Casimir inequalities for the spin-(½, 5/2, ½, 5/2) Heisenberg chain of corner-sharing pentagons

Each cell n ∈ ℤ has spins aₙ, bₙ, cₙ and dₙ of lengths ½, 5/2, ½ and 5/2 (ħ = 1), and

H = Σₙ [−4 (aₙ·bₙ + bₙ·dₙ + dₙ·aₙ₊₁) + 3 (aₙ·cₙ + cₙ·aₙ₊₁)].

Bound the ground-state energy per cell, e, in exact rationals by adding angular momenta.

Bounds and percentage ranges are rounded outwards (lower ends down, upper ends up), but a fraction's decimal after ≈ is rounded to the nearest. The gap and percentages come from the printed bounds.

Averaged over n, let x = ⟨aₙ·bₙ + dₙ·aₙ₊₁⟩/2, y = ⟨bₙ·dₙ⟩ and z = ⟨aₙ·cₙ + cₙ·aₙ₊₁⟩/2, so that e = −8x − 4y + 6z. A block here is two groups of spins, with one coupling inside each and one between them. The pairs in a group of total length A add up to [A(A + 1) − Σs(s + 1)]/2, and groups of lengths A ≥ B have a scalar product in [−B(A + 1), AB]. A block's lowest level, averaged over its images under the lattice's symmetries, is a linear inequality on the means, and a linear program combines these.

Single bonds give x ≤ 5/4, y ≤ 25/4 and z ≥ −3/4, so e ≥ −10 − 25 − 9/2 = −79/2 = −39.5.

Blocks of three spins:
- c₁·(a₁ + a₂) ≥ −½×(1 + 1), so z ≥ −1/2 (the last optimum had −3/4).
Then e = −8x − 4y + 6z ≥ −10 − 25 − 3 = −38. An optimal point is x = 5/4, y = 25/4, z = −1/2. Such blocks of four, five or six gain nothing in x, y and z alone.

All two-group blocks of up to six among seven consecutive spins (ordered a₁, b₁, c₁, d₁, a₂, …), with 15 unknowns, stay at −38.

From above, take products of blocks in which two groups at full length are coupled to their least total spin. The projection theorem gives the moments, and a bond between blocks has their product. Periods of 1 and 2 cells were searched.
- Single spins, repeated every cell: point a₁, b₁, d₁ up and c₁ down. Then x = 5/4, y = 25/4 and z = −1/4, so e ≤ −73/2 = −36.5.
- Pairs: nothing lower was found.
- Up to five spins, repeated every two cells: couple a₂ + b₂ + d₂ + a₃ (spin 6) with c₂ to total spin 11/2, pointing up, so that, for example, ⟨b₂·c₂⟩ = −35/24, ⟨a₂·c₂⟩ = −7/24, ⟨bᶻ₂⟩ = 385/156, ⟨aᶻ₂⟩ = 77/156 and ⟨cᶻ₂⟩ = −11/26; point b₁, d₁ up and c₁ down. Then x = (2×385/312 + 2×5/4)/4 = 775/624, y = 25/4 and z = (−2×77/312 − 2×7/24)/4 = −7/26, so e ≤ −2851/78 ≈ −36.5513.

Numerically, locally translation-invariant density matrices on 7 spins certify e ≥ −36.836 (5 s for the best cluster tried), and a matrix-product state of bond dimension 32 certifies e ≤ −36.767 (2 s). The gap between the rational bounds −38 and −2851/78 is 1.45, about 3.9% of |e| ≈ 36.767. By the numerical bounds, the rational lower bound's own error is 80 to 86% of that gap.

The matrix-product state has x = 1.232, y = 6.249 and z = −0.319 (uncertified). Its excess over −38 is the sum of each inequality's slack times its multiplier:

inequality | slack | multiplier | product
x ≤ 5/4 | 0.018 | 8 | 0.144
y ≤ 25/4 | 0.001 | 4 | 0.004
z ≥ −1/2 | 0.181 | 6 | 1.086

These products, from the rounded means, add up to 1.234.